⁶⁷Ni in the p3/2–f5/2–p1/2–g9/2 shell model with a Gaussian force, spin 5/2

⁶⁷Ni is modelled as eleven neutrons outside an inert ⁵⁶Ni core, in the finite basis of the orbits 1p3/2, 0f5/2, 1p1/2 and 0g9/2 at ε = 0, 0.8, 1.1 and 3.5 MeV. They interact only through the force v exp(−r₁₂²/(0.8 b)²), for oscillator orbitals of length b, with v = −32 MeV in spin singlets and −8 MeV in triplets. Bound E, the lowest of the 4,317 levels with spin I = 5/2 and either parity.

Bounds are rounded outwards (lower ones down, upper ones up). Gaps come from the printed numbers, and each set of other percentages is rounded to sum to 100%, counting any unlisted rest.

Some diagonal elements of the interaction V, in MeV:
f5/2–f5/2, J = 0, 2, 4: −1.33, −0.48, −0.23
f5/2–p1/2, J = 2, 3: −0.53, −0.14
f5/2–g9/2, J = 2…7: −0.30, −0.27, −0.12, −0.32, −0.09, −0.94
p1/2–p1/2, J = 0: −0.73
p1/2–g9/2, J = 4, 5: −0.12, −0.40
g9/2–g9/2, J = 0, 2, 4, 6, 8: −1.45, −0.63, −0.33, −0.23, −0.19
Between J = 0 pairs in p3/2, f5/2, p1/2, g9/2, V ≈ [−1.30, −0.46, −0.82, −0.61; −0.46, −1.33, −0.36, −0.96; −0.82, −0.36, −0.73, −0.40; −0.61, −0.96, −0.40, −1.45].

Average over all determinants of (p3/2)⁴ (f5/2)⁶ (p1/2)¹. Pair counts times means of the unrounded V are 6·(−0.6062) for p3/2–p3/2, 24·(−0.3283) for p3/2–f5/2, 4·(−0.5468) for p3/2–p1/2, 15·(−0.3892) for f5/2–f5/2 and 6·(−0.3040) for f5/2–p1/2. With Σε = 5.9, this centroid, taken without regard to spin, is −15.47.

H is the sum over 55 pairs of V + (ε₁ + ε₂)/10, whose lowest eigenvalues are at least −2.793 (J = 0⁺), −1.361 (J = 2⁺), −0.995 (J = 0⁺) and −0.616 (J = 4⁺). So E ≥ 55·(−2.793) ≥ −153.62. By Sasaki's bound one pair state holds at most (11 − 1)/2 = 5 pairs, so filling the multiplets gives E ≥ 5·(−2.793) + 25·(−1.361) + 5·(−0.995) + 20·(−0.616) ≥ −65.29.

Minimizing ⟨H⟩ over two-body density matrices that obey necessary conditions gives a lower bound. Coupled to good angular momentum, the matrix has 65 entries, with ⟨I²⟩ = 35/4 (which fixes the spin only on average). D, Q and G require ⟨O†O⟩ ≥ 0 for O = aa, a†a† and a†a, and T1 and T2 require ⟨O†O + OO†⟩ ≥ 0 for a†a†a† and a†a†a, in blocks labelled by the rank and parity of O. Where a row's optimum clearly violates a block not yet imposed, one is named.
conditions | blocks, largest size | E ≥ | gap | violated eigenvalue | time
D | 13, 6 | −110.95 | 3079% | G(1⁺): −9.5 | 20 ms
DQ | 26, 6 | −91.77 | 2454% | G(1⁺): −4.5 | 30 ms
DG | 29, 9 | −17.37 | 31% | Q(2⁺): −0.045 | 40 ms
DQG | 42, 9 | −17.31 | 29% | T1(3/2⁺): −0.039 | 60 ms
+T1 | 63, 16 | −17.07 | 21% | T2(3/2⁻): −0.021 | 0.1 s
+T2 | 88, 50 | −16.94 | 17% | – | 0.9 s
From above, diagonalization in the better parity sector (23,436 states, 0.7 s) gives −16.43. So −16.94 ≤ E ≤ −16.43 MeV, with the lower bound from the +T2 row, whose own certificate isn't printed. Gaps to that upper bound are shares of 3.07 MeV, the depth of V's lowest eigenvalue.

In the trial state, the DQG certificate's squares make up its gap of 0.88 MeV (G 82%, D 13%, Q 5%). Of its 16 G blocks, these matter most. Listed, from unrounded values, are the lowest eigenvalue at the DQ optimum, the MeV lost if the block is dropped, its squares' value in the trial state, and the main transitions in its leading square.
block | eigenvalue | loss | value | transitions
(1⁺) | −4.50 | 1.1 | 0.35 | 29% g9/2→g9/2, 26% f5/2→f5/2, 15% p3/2→p3/2
(2⁻) | −3.24 | 0.40 | 0.06 | 97% g9/2→f5/2
(3⁺) | −4.50 | 0.23 | 0.05 | 92% g9/2→g9/2, 6% p3/2→p3/2
(3⁻) | −2.61 | 0.17 | 0.07 | 72% g9/2→p3/2, 25% g9/2→f5/2
(4⁻) | −2.61 | 0.057 | 0.05 | 41% g9/2→p1/2, 37% g9/2→p3/2, 19% g9/2→f5/2
(5⁻) | −2.61 | 0.038 | 0.04 | 42% g9/2→p1/2, 32% g9/2→f5/2, 23% g9/2→p3/2
(2⁺) | −4.50 | 0.018 | 0.09 | 48% p1/2→p3/2, 16% f5/2→p1/2, 15% f5/2→p3/2

The orbits' occupations (uncertified), and the number of pairs in the fullest J = 0 state:
optimum | p3/2 | f5/2 | p1/2 | g9/2 | pairs
DQ | 2.00 | 3.00 | 1.00 | 5.00 | 31.42
DQG | 3.87 | 4.94 | 1.83 | 0.36 | 1.36
+T1 | 3.86 | 4.91 | 1.79 | 0.44 | 1.45
+T2 | 3.87 | 4.92 | 1.79 | 0.42 | 1.46
diagonalization | 3.97 | 4.92 | 1.98 | 0.13 | 1.02

With ⟨H⟩ ≤ −16.43 added, the last rung proves that the lowest state has, on average, 3.42 to 4.00 nucleons in p3/2, 4.29 to 5.55 in f5/2, 1.20 to 2.00 in p1/2 and 0.03 to 0.94 in g9/2. So f5/2 holds at least 0.45 fewer than the 6 of simple filling.